Bounding H² instead of H: six Pauli strings on two qubits

Each site has a spin ½ with Pauli matrices X, Y, Z, and a string is a product of these. Enclose the lowest eigenvalue E₀ of
  (a) H = Z₁ − X₁X₂ + Z₁X₂ + 3X₁Z₂ − Z₁Z₂ + Y₁Z₂
  (b) H = −Z₁ + X₁X₂ − Z₁X₂ − X₁Z₂ + Z₁Z₂ − Y₁Z₂
  (c) H = −Z₁ − X₁X₂ − Z₁X₂ − 2X₁Z₂ − Z₁Z₂ + Y₁Z₂

Bounds are rounded outwards (lower ones down, upper ones up). Percentages come from the rounded numbers as printed.

(a) A sum Σ aP of mutually anticommuting strings squares to Σ a², so it is at least −√(Σ a²). Splitting the terms into such groups,
  −X₁X₂ + Z₁X₂ ≥ −√(1 + 1) = −√2
  3X₁Z₂ − Z₁Z₂ + Y₁Z₂ ≥ −√(9 + 1 + 1) = −√11
  Z₁ ≥ −1
and E₀ ≥ −1 − √2 − √11 ≥ −5.7309.

In H², only commuting pairs leave cross terms:
  2(Z₁)(Z₁X₂) = 2X₂
  2(Z₁)(−Z₁Z₂) = −2Z₂
  2(−X₁X₂)(−Z₁Z₂) = −2Y₁Y₂
  2(−X₁X₂)(Y₁Z₂) = −2Z₁Y₂
  2(Z₁X₂)(3X₁Z₂) = 6Y₁Y₂
  2(Z₁X₂)(Y₁Z₂) = −2X₁Y₂
So H² = 14 + 2X₂ − 2Z₂ + 4Y₁Y₂ − 2Z₁Y₂ − 2X₁Y₂.

Grouping again,
  2X₂ − 2Z₂ − 2X₁Y₂ − 2Z₁Y₂ + 4Y₁Y₂ ≤ √(4 + 4 + 4 + 4 + 16) = 4√2
Thus H² ≤ 14 + 4√2 and E₀ ≥ −4.4337.

For an upper bound, take the state (unnormalized, with Z = 1 on ↑):
  (2 − 3i)|↑↑⟩ + (−4 + 2i)|↑↓⟩ + (−5 + 2i)|↓↑⟩ − 7|↓↓⟩ on sites 1 and 2, with ⟨Z₁⟩ = −15/37, ⟨X₁X₂⟩ = 20/111, ⟨X₁Z₂⟩ = −88/111, ⟨Y₁Z₂⟩ = −50/111, ⟨Z₁X₂⟩ = −98/111, ⟨Z₁Z₂⟩ = 13/111
This gives ⟨H⟩ = −15/37 − 20/111 − 98/111 + 3·(−88/111) − 13/111 − 50/111 = −490/111 ≤ −4.4144.

Hence −4.4337 ≤ E₀ ≤ −4.4144, a gap of 0.44% of the trial energy's depth below the spectrum's mean (at 0). Numerically (uncertified) E₀ ≈ −4.4336, so the upper bound has over 99% of the slack.

(b) Grouping the terms,
  X₁X₂ − Z₁X₂ ≥ −√(1 + 1) = −√2
  −X₁Z₂ + Z₁Z₂ − Y₁Z₂ ≥ −√(1 + 1 + 1) = −√3
  −Z₁ ≥ −1
and E₀ ≥ −1 − √2 − √3 ≥ −4.1463.

The cross terms are
  2(−Z₁)(−Z₁X₂) = 2X₂
  2(−Z₁)(Z₁Z₂) = −2Z₂
  2(X₁X₂)(Z₁Z₂) = −2Y₁Y₂
  2(X₁X₂)(−Y₁Z₂) = −2Z₁Y₂
  2(−Z₁X₂)(−X₁Z₂) = 2Y₁Y₂
  2(−Z₁X₂)(−Y₁Z₂) = −2X₁Y₂
So H² = 6 + 2X₂ − 2Z₂ − 2Z₁Y₂ − 2X₁Y₂.

Grouping again,
  2X₂ − 2Z₂ − 2X₁Y₂ − 2Z₁Y₂ ≤ √(4 + 4 + 4 + 4) = 4
Thus H² ≤ 10 and E₀ ≥ −√10 ≥ −3.1623.

For an upper bound, take the state:
  (3 + 2i)|↑↑⟩ + 7|↑↓⟩ + (−1 + 2i)|↓↑⟩ + (−2 − 2i)|↓↓⟩ on sites 1 and 2, with ⟨Z₁⟩ = 49/75, ⟨X₁X₂⟩ = −34/75, ⟨X₁Z₂⟩ = 2/5, ⟨Y₁Z₂⟩ = 44/75, ⟨Z₁X₂⟩ = 46/75, ⟨Z₁Z₂⟩ = −11/25
This gives ⟨H⟩ = −49/75 − 34/75 − 46/75 − 2/5 − 11/25 − 44/75 = −236/75 ≤ −3.1466.

Hence −3.1623 ≤ E₀ ≤ −3.1466, a gap of 0.50% of the trial energy's depth below the spectrum's mean (at 0). Numerically E₀ ≈ −3.16228, so the upper bound has all of the slack, but for rounding.

(c) Grouping the terms,
  −X₁X₂ − Z₁X₂ ≥ −√(1 + 1) = −√2
  −2X₁Z₂ − Z₁Z₂ + Y₁Z₂ ≥ −√(4 + 1 + 1) = −√6
  −Z₁ ≥ −1
and E₀ ≥ −1 − √2 − √6 ≥ −4.8638.

The cross terms are
  2(−Z₁)(−Z₁X₂) = 2X₂
  2(−Z₁)(−Z₁Z₂) = 2Z₂
  2(−X₁X₂)(−Z₁Z₂) = −2Y₁Y₂
  2(−X₁X₂)(Y₁Z₂) = −2Z₁Y₂
  2(−Z₁X₂)(−2X₁Z₂) = 4Y₁Y₂
  2(−Z₁X₂)(Y₁Z₂) = 2X₁Y₂
So H² = 9 + 2X₂ + 2Z₂ + 2Y₁Y₂ − 2Z₁Y₂ + 2X₁Y₂.

Grouping again,
  2X₂ + 2Z₂ + 2X₁Y₂ − 2Z₁Y₂ + 2Y₁Y₂ ≤ √(4 + 4 + 4 + 4 + 4) = 2√5
Thus H² ≤ 9 + 2√5 and E₀ ≥ −3.6705.

For an upper bound, take the state:
  7|↑↑⟩ + (4 − 2i)|↑↓⟩ + (3 − 2i)|↓↑⟩ + (−1 + 3i)|↓↓⟩ on sites 1 and 2, with ⟨Z₁⟩ = 1/2, ⟨X₁X₂⟩ = 9/46, ⟨X₁Z₂⟩ = 31/46, ⟨Y₁Z₂⟩ = −12/23, ⟨Z₁X₂⟩ = 37/46, ⟨Z₁Z₂⟩ = 13/46
This gives ⟨H⟩ = −1/2 − 9/46 − 37/46 − 2·(31/46) − 13/46 − 12/23 = −84/23 ≤ −3.6521.

Hence −3.6705 ≤ E₀ ≤ −3.6521, a gap of 0.50% of the trial energy's depth below the spectrum's mean (at 0). Numerically E₀ ≈ −3.6704, so the upper bound has over 99% of the slack.